Bounds on the spread of a π₁ hole in CH₂CHCHCHCHCHCHS

C₇H₈S is the planar all-trans zigzag CH₂–CH–CH–CH–CH–CH–CH–S, numbered 1 to 8 in that order. Its chain bonds lie in the yz plane at ±30° to +y, with the even atoms towards +z, and all its angles are 120°. It has C1–C2 = 1.35, C2–C3 = 1.45, C3–C4 = 1.37, C4–C5 = 1.44, C5–C6 = 1.37, C6–C7 = 1.44, C7–S8 = 1.65 and C–H = 1.09 Å. Ĥ is the Coulomb Hamiltonian of 8 π electrons (58 more are frozen) in 8 orbitals: π₁² π₂² π₃² π₄² of Hartree–Fock (RHF) in cc-pVDZ, and the 4 virtual π combinations closest to the STO-3G space. Its rounded integrals define a finite-basis problem, not the continuum one. Energies are in eV, with totals counted from E(RHF) = −667.215 Eh. The Fock levels are π₁ −13.43, π₂ −12.11 (21% on C2), π₃ −10.19 (27% on S8), π₄ −7.89 (23% on S8), π₅ 2.51 (22% each on C7 and S8), π₆ 5.71, π₇ 8.77 and π₈ 10.76 (23% on C4). Percentages are uncertified weights of orbitals on atoms and, below, of vectors in excitations i → a of the RHF determinant (only the largest are listed).

ψ is the lowest of 1764 ¹A′ states (in Cs). An electron is suddenly removed from π₁. Bound the probability F(t) that the ion is left less than t above ψ, from k Lanczos steps on the normalized hole state. Their diagonal and off-diagonal elements a_k and b_k are fixed by its first 2k energy moments (ψ comes from an untimed, verified diagonalization). Bounds are rounded outwards. Widths are taken from the printed bounds; other table entries, intermediate steps and diagnostics use unrounded values.

The π₁ spin orbital has occupation 0.9761, and its hole spreads over 2352 ²A″ states with mean a₁ = 13.694, against Koopmans' 13.43. The variance, b₁² = 2.831², is 16% π₁ π₃ → π₅, 13% π₁ π₄ → π₆ and 12% π₂ π₄ → π₅. By Cantelli, F(10) ≤ 2.831²/(2.831² + 3.694²) ≈ 0.371 and F(22) ≥ 8.306²/(2.831² + 8.306²) ≈ 0.895.

With a₂ = 21.237 and b₂ = 5.873, the orthonormal polynomials at t = 16 are p₁ = 2.306/2.831 = 0.8146 and p₂ = (−5.237×0.8146 − 2.831)/5.873 = −1.2084. So a line at 16 can hold at most 1/(1 + 0.8146² + 1.2084²) ≈ 0.321. It does so when the Lanczos matrix is extended to 3×3 with the diagonal element 16 − 5.873×0.8146/(−1.2084) ≈ 20.0, which gives the rounded weights 0.6537 at 12, 0.3201 at 16 and 0.0261 at 26.9. By the Chebyshev–Markov–Stieltjes inequalities, its weight below t, without and with that line, encloses the true one: F(16) is in [0.653, 0.974]. No gap is needed.

The chain goes on with (a, b) = (26.9, 7.8), (32.5, 11.1), …, and 32 steps take 330 ms. The table bounds F(t), and its last row the most that any cell of a fine partition of the energy axis can hold:
t | k = 1 | k = 2 | k = 4 | k = 8 | k = 16 | k = 32
10 | [0, 0.371] | [0, 0.148] | [0, 0.022] | [0, 0.002] | [0, 0.001] | [0, 0.001]
12 | [0, 0.737] | [0, 0.638] | [0, 0.511] | [0, 0.299] | [0, 0.156] | [0.003, 0.040]
13 | [0, 0.944] | [0.003, 0.931] | [0.251, 0.843] | [0.571, 0.770] | [0.669, 0.744] | [0.719, 0.730]
14 | [0.011, 1] | [0.237, 0.958] | [0.583, 0.869] | [0.678, 0.806] | [0.711, 0.766] | [0.724, 0.738]
15 | [0.175, 1] | [0.502, 0.967] | [0.682, 0.900] | [0.707, 0.867] | [0.722, 0.829] | [0.727, 0.803]
16 | [0.398, 1] | [0.653, 0.974] | [0.728, 0.937] | [0.736, 0.926] | [0.750, 0.912] | [0.786, 0.884]
18 | [0.698, 1] | [0.789, 0.988] | [0.798, 0.985] | [0.845, 0.970] | [0.877, 0.955] | [0.904, 0.938]
22 | [0.895, 1] | [0.895, 1] | [0.941, 0.996] | [0.950, 0.993] | [0.959, 0.989] | [0.967, 0.984]
any one line | ≤ 1 | ≤ 0.93 | ≤ 0.82 | ≤ 0.74 | ≤ 0.73 | ≤ 0.73

Diagonalization (uncertified) finds the main lines 0.42 at 12.26 (37% π₁ hole), 0.30 at 12.31 (31% π₄² → π₅), 0.096 at 15.32 (23% π₄² → π₇) and 0.078 at 16.75 (20% π₃ π₄ → π₆). The widest interval left, at t = 16, is 0.68 eV from the line at 15.32. No line has half the weight, but 32 steps do not prove it.

For each hole, the same bounds on F at a window's two ends bound the weight in it:
hole | occupation | a₁ | b₁ | k | heaviest Ritz line | window | weight in it
π₁ | 0.976 | 13.69 | 2.83 | 32 | 0.719 at 12.28 | 10 to 14 | [0.724, 0.738]
π₂ | 0.971 | 12.57 | 2.57 | 32 | 0.657 at 11.24 | 9 to 13 | [0.691, 0.724]
π₃ | 0.960 | 10.86 | 2.49 | 32 | 0.751 at 9.85 | 8 to 12 | [0.778, 0.790]
π₄ | 0.941 | 8.71 | 2.78 | 32 | 0.919 at 7.98 | 6 to 10 | [0.921, 0.922]